Barta's bound for the Heisenberg model on a 16-site fragment of the square lattice

For 16 spins 1/2, H = Σ Sᵢ·Sⱼ over 23 bonds: 1–2, 1–5, 2–3, 2–6, 3–4, 3–7, 4–8, 5–6, 6–7, 6–9, 7–8, 7–10, 8–11, 9–10, 9–13, 10–11, 10–14, 11–12, 11–15, 12–16, 13–14, 14–15, 15–16. Bound the lowest energy E with total Sᶻ = 0, and the step from E to the lowest energy with Sᶻ = 1.

Bounds are rounded outwards (lower ones down, upper ones up) unless marked “about”. Errors and the step's range come from the printed bounds.

Rotating the sublattice {1,3,6,8,10,12,13,15} by π about z (Marshall) makes every exchange element −1/2, so E ≥ min Hψ/ψ for any ψ > 0 on the 12,870 configurations with 8 spins down. By Lieb–Mattis the ground state has spin (8 − 8)/2 = 0, so E is its energy. If a counts antiparallel bonds, ψ = 1 has Hψ/ψ = 5.75 − a. As a is at most 23 and averages 23×2×8×8/(16×15) = 184/15, −17.25 ≤ E ≤ −6.516.

Take ψ = tᵃ with t = 1.28. Exchanging an antiparallel bond's spins adds −½t^(the change in a) to the diagonal energy. The worst configuration at each a:
a | configurations | down spins of the worst | Hψ/ψ
23 | 2 | {1,3,6,8,10,12,13,15} | −5.75 − ½(2t⁻² + 6t⁻³ + 4t⁻⁴ + 8t⁻⁵ + 3t⁻⁶) ≥ −10.042
21 | 4 | {2,4,5,7,9,11,12,14} | −4.75 − ½(t² + t⁻¹ + 2t⁻² + 6t⁻³ + 3t⁻⁴ + 6t⁻⁵ + 2t⁻⁶) ≥ −9.660
20 | 18 | {2,4,5,7,10,12,13,15} | −4.25 − ½(4t⁻¹ + 6t⁻² + 8t⁻³ + 2t⁻⁴) ≥ −9.924
19 | 48 | {1,4,6,7,10,12,13,15} | −3.75 − ½(2t + 4t⁻¹ + 5t⁻² + 7t⁻³ + t⁻⁴) ≥ −9.974
18 | 108 | {2,3,5,8,9,12,14,15} | −3.25 − ½(2t + 8t⁻¹ + 4t⁻² + 4t⁻³) ≥ −9.830
17 | 258 | {1,3,6,7,8,12,13,15} | −2.75 − ½(t⁶ + 6t⁻¹ + 6t⁻² + 4t⁻³) ≥ −10.078
16 | 582 | {1,3,7,8,9,12,13,15} | −2.25 − ½(2t² + 3t + 2 + 4t⁻¹ + 3t⁻² + 2t⁻³) ≥ −9.764
15 | 982 | {2,4,5,9,10,11,12,14} | −1.75 − ½(t⁶ + t² + 2t + 1 + 5t⁻¹ + 3t⁻² + 2t⁻³) ≥ −9.894
14 | 1550 | {2,3,5,8,11,12,13,15} | −1.25 − ½(t⁶ + 4t + 3 + 5t⁻¹ + t⁻²) ≥ −9.768
13 | 2202 | {1,2,4,9,10,11,12,14} | −0.75 − ½(t⁶ + 2t² + 4t + 2 + 4t⁻¹) ≥ −9.710
12 | 2358 | {1,3,7,8,10,11,12,13} | −0.25 − ½(t⁶ + t⁵ + t² + 3t + 2 + 4t⁻¹) ≥ −9.469
11 | 2054 | {1,5,7,8,10,11,12,13} | 0.25 − ½(t⁵ + 3t³ + 3t² + 2t + 2t⁻¹) ≥ −9.133
10 | 1392 | {1,6…12} | 0.75 − ½(3t⁵ + 2t³ + t² + t + 1 + t⁻¹ + t⁻²) ≥ −9.157
9 | 750 | {1,5,7,8,10,11,14,15} | 1.25 − ½(t⁵ + t⁴ + 5t³ + 2t²) ≥ −8.692
8 | 344 | {5…12} | 1.75 − ½(4t⁵ + 2t³ + 2t²) ≥ −8.858
7 | 168 | {3,4,7,8,10,11,12,14} | 2.25 − ½(t⁶ + t⁵ + t⁴ + t³ + t² + t + 1) ≥ −6.017
6 | 38 | {2,3,6,7,9,10,13,14} | 2.75 − ½(t⁶ + t⁵ + 2t⁴ + 2t³) ≥ −5.949
5 | 10 | {1,2,3,5,6,7,9,10} | 3.25 − ½(t⁵ + t⁴ + 3t³) ≥ −2.956
3 | 2 | {1…8} | 4.25 − ½(t⁶ + 2t⁵) ≥ −1.385
So E ≥ −10.078. Raising t worsens the row a = 17, and lowering it a = 23. Numerically, those values of a hold 13% and 9.8% of the true state's weight.

For comparison, H is the sum of the stars of 2, 3 and 4 bonds around {1,3,6,8,10,12,13,15}, with the minima −(2 + 2)/4, −(3 + 2)/4 and −(4 + 2)/4, so E ≥ −3×1 − 3×1.25 − 2×1.5 = −9.75.

The eigenvector certifies −8.97696 ≤ E ≤ −8.97695. Barta's and Rayleigh's bounds, each optimized, with parameters counted after symmetry and errors relative to that upper end:
  tᵃ (1 parameter): −10.071 (12%) and −8.478 (5.6%)
  a factor per bond (12 parameters, 0.1 s): −9.675 (7.8%) and −8.650 (3.6%)
  + pairs at distance 2 (28 parameters, 0.6 s): −9.499 (5.8%) and −8.861 (1.3%)
  + all pairs (56 parameters, 3 s): −9.310 (3.7%) and −8.934 (0.48%)
Rayleigh's best t is about 1.425, and at its unrounded value Barta's bound is about −14.9.

With 7 spins down, such functions give [−8.864, −8.425]. So by them alone the singlet–triplet gap lies between −8.864 + 8.934 = 0.07 and −8.425 + 9.31 = 0.885. That sector's eigenvector certifies [−8.46060, −8.46059], and the two eigenvectors narrow the difference to [0.51635, 0.51637].